Ground-state bootstrap of a triangle of quartic oscillators

On the whole of ℝ³, with ħ = 1, H = ½(p_x² + p_y² + p_z²) + V and
  V = (x² + y² + z²) + 0.25(x⁴ + y⁴ + z⁴) + x²y² − 0.5(xz + yz).
Bound the ground energy E₀ on both sides.

Bounds, including derived ones, are rounded outwards (lower ones down, upper ones up). Widths and growth factors come from the printed numbers, and keep two significant digits.

Expanded, V = 0.25x⁴ + x²y² + 0.25y⁴ + 0.25z⁴ + x² − 0.5xz + y² − 0.5yz + z². The ground state is invariant under (x, y, z) → (−x, −y, −z) and (x, y) → (y, x). The partial derivatives of V are
  V_x = x³ + 2xy² + 2x − 0.5z
  V_y = 2x²y + y³ + 2y − 0.5z
  V_z = z³ − 0.5x − 0.5y + 2z
Stationarity, ⟨[H, O]⟩ = 0, gives
  O = xp_x: ⟨p_x²⟩ = ⟨x⁴⟩ + 2⟨x²y²⟩ + 2⟨x²⟩ − 0.5⟨xz⟩
  O = zp_z: ⟨p_z²⟩ = ⟨z⁴⟩ − 0.5⟨xz⟩ − 0.5⟨yz⟩ + 2⟨z²⟩
  O = xp_z − zp_x: −⟨x³z⟩ − 2⟨xy²z⟩ + ⟨xz³⟩ − 0.5⟨x²⟩ − 0.5⟨xy⟩ + 0.5⟨z²⟩ = 0
  O = yp_z − zp_y: −2⟨x²yz⟩ − ⟨y³z⟩ + ⟨yz³⟩ − 0.5⟨xy⟩ − 0.5⟨y²⟩ + 0.5⟨z²⟩ = 0
So E₀ = ⟨ε⟩, with ε = 0.75x⁴ + 3x²y² + 0.75y⁴ + 0.75z⁴ + 2x² − xz + 2y² − yz + 2z².

Every state has ⟨O†O⟩ ≥ 0, and the ground state also has ⟨O†[H, O]⟩ ≥ 0, as O cannot lower its energy. For O = ∂_x + W, with a polynomial W, these are ⟨P⟩ ≥ 0 and ⟨N⟩ ≥ 0, where
  P = xV_x + W² − W_x, N = ½V_xx − 2WV_x + 0.5|∇W|², and likewise in the other variables.

From below:
  O = ∂_x + 1.6x − 0.01y − 0.16z: P₁ = x⁴ + 2x²y² + 4.56x² − 0.032xy − 1.012xz + 0.0001y² + 0.0032yz + 0.0256z² − 1.6
  O = ∂_y − 0.01x + 1.6y − 0.16z: P₂ = 2x²y² + y⁴ + 0.0001x² − 0.032xy + 0.0032xz + 4.56y² − 1.012yz + 0.0256z² − 1.6
  O = ∂_z − 0.16x − 0.16y + 1.5z: P₃ = z⁴ + 0.0256x² + 0.0512xy − 0.98xz + 0.0256y² − 0.98yz + 4.25z² − 1.5
  ε − 0.5P₁ − 0.5P₂ − 0.5P₃ = 0.25x⁴ + x²y² + 0.25y⁴ + 0.25z⁴ − 0.29285x² + 0.0064xy − 0.0056xz − 0.29285y² − 0.0056yz − 0.1506z² + 2.35
This equals 2.23 + vᵀGv, where the positive pivots of G's Gaussian elimination show that it is a sum of squares:
  v = (z², yz, y², xz, xy, x², 1), G = [0.25, 0, −0.006, 0, 0, −0.006, −0.0753; 0, 0.012, 0, 0, −0.004, 0.004, −0.0028; −0.006, 0, 0.25, 0.004, 0, 0.24, −0.146425; 0, 0, 0.004, 0.012, −0.004, 0, −0.0028; 0, −0.004, 0, −0.004, 0.52, 0, 0.0032; −0.006, 0.004, 0.24, 0, 0, 0.25, −0.146425; −0.0753, −0.0028, −0.146425, −0.0028, 0.0032, −0.146425, 0.12], pivots ≈ 0.25, 0.012, 0.25, 0.012, 0.52, 0.017, 0.0072
Hence E₀ ≥ 2.23.

From above:
  O = ∂_x + 2x: N₄ = −4x⁴ − 8x²y² − 6.5x² + 2xz + y² + 3
  O = ∂_y + 2y: N₅ = −8x²y² − 4y⁴ + x² − 6.5y² + 2yz + 3
  O = ∂_z + 1.8z: N₆ = −3.6z⁴ + 1.8xz + 1.8yz − 5.7z² + 2.62
  −ε − 0.27N₄ − 0.27N₅ − 0.3N₆ = 0.33x⁴ + 1.32x²y² + 0.33y⁴ + 0.33z⁴ − 0.515x² − 0.08xz − 0.515y² − 0.08yz − 0.29z² − 2.406
This equals −2.73 + vᵀGv:
  v = (z², yz, y², xz, xy, x², 1), G = [0.33, 0, −0.033, 0, −0.006, −0.033, −0.145; 0, 0.066, 0, 0.006, −0.0434, 0.0434, −0.04; −0.033, 0, 0.33, 0.0434, 0, 0.296, −0.2575; 0, 0.006, 0.0434, 0.066, −0.0434, 0, −0.04; −0.006, −0.0434, 0, −0.0434, 0.728, 0, 0; −0.033, 0.0434, 0.296, 0, 0, 0.33, −0.2575; −0.145, −0.04, −0.2575, −0.04, 0, −0.2575, 0.324], pivots ≈ 0.33, 0.066, 0.33, 0.060, 0.67, 0.0052, 0.0074
Hence E₀ ≤ 2.73.

Give weight 1 to x, y and z and weight 2 to each momentum. Both conditions, for all O up to a total weight, and stationarity, for products of two such O, form a semidefinite program in the moments. Its least and greatest ⟨H⟩ bound E₀, and its duals are checked exactly. The width between the bounds is relative to the zero-point energy, E₀ − min V ≈ 2.41.

constraints | free moments | lower | upper | width | seconds
⟨V⟩ with position moments only | 13 | −0.0001 | none | — | 0.03
weight 2, without ⟨O†[H, O]⟩ ≥ 0 | 12 | 2.24 | none | — | 0.04
weight 2 (13 operators) | 12 | 2.24 | 2.67 | 0.18 | 0.05
weight 3 (32 operators) | 32 | 2.41400 | 2.4234 | 0.0039 | 0.2
weight 4 (71 operators) | 65 | 2.4144825 | 2.414532 | 2.1×10⁻⁵ | 0.9
weight 5 (140 operators) | 129 | 2.41448364 | 2.41448366 | 8.3×10⁻⁹ | 9

Trial states give E₀ ≤ 2.429 (Hartree product) and E₀ ≤ 2.41448365 (24 oscillator states a variable). The bootstrap's upper bound passes the first at weight 3.

With constraints left out at weight 3, each bound's distance from the opposite end of the best interval, [2.41448364, 2.41448365], grows by the factor in brackets:

restriction | lower | upper
momenta appear in no product | 2.4121 (×4.9) | 2.65 (×26)
no O above weight 2 mixes three variables | 2.41400 (×1.0) | 2.4234 (×1.0)
⟨O†O⟩ only without momenta | 1.38 (×2100) | 2.65 (×26)
⟨O†[H, O]⟩ ≥ 0 only to weight 2, stationarity kept | 2.24 (×360) | 2.67 (×29)
no O of weight 3 acts on x or y | 2.29 (×260) | 2.60 (×21)

The same constraints bound other means. The further columns are uncertified.

mean of | certified at weight 3 | a loose optimum at weight 2, without ⟨O†[H, O]⟩ ≥ 0 | Hartree product state
x² | [0.2748, 0.2779] | 0.31 | 0.27
z² | [0.2996, 0.3024] | 0.34 | 0.30
xy | [0.0008, 0.0040] | 0.0046 | 0 within 10⁻⁴
yz | [0.0229, 0.0245] | 0.034 | 0 within 10⁻⁴
x⁴ | [0.222, 0.233] | 0.20 | 0.22
p_x² | [0.9105, 0.9162] | 0.81 | 0.91

O = 0.54x + 0.54y + z − 0.02x³ − 0.04x²y − 0.01x²z − 0.04xy² − 0.02y³ − 0.01y²z has zero mean, ⟨O[H, O]⟩ ≤ 0.758 and ⟨O²⟩ ≥ 0.4888, so E₁ − E₀ ≤ 1.551 (diagonalization gives 1.529). The variance of x is at least 0.274, so the dipole sum rule makes its polarizability at least 4 × 0.274² ≥ 0.300. The harmonic approximation min V + ½Σω, with min V ≈ 0 and ω ≈ 1.14, 1.41, 1.65, gives 2.1, which is provably too low.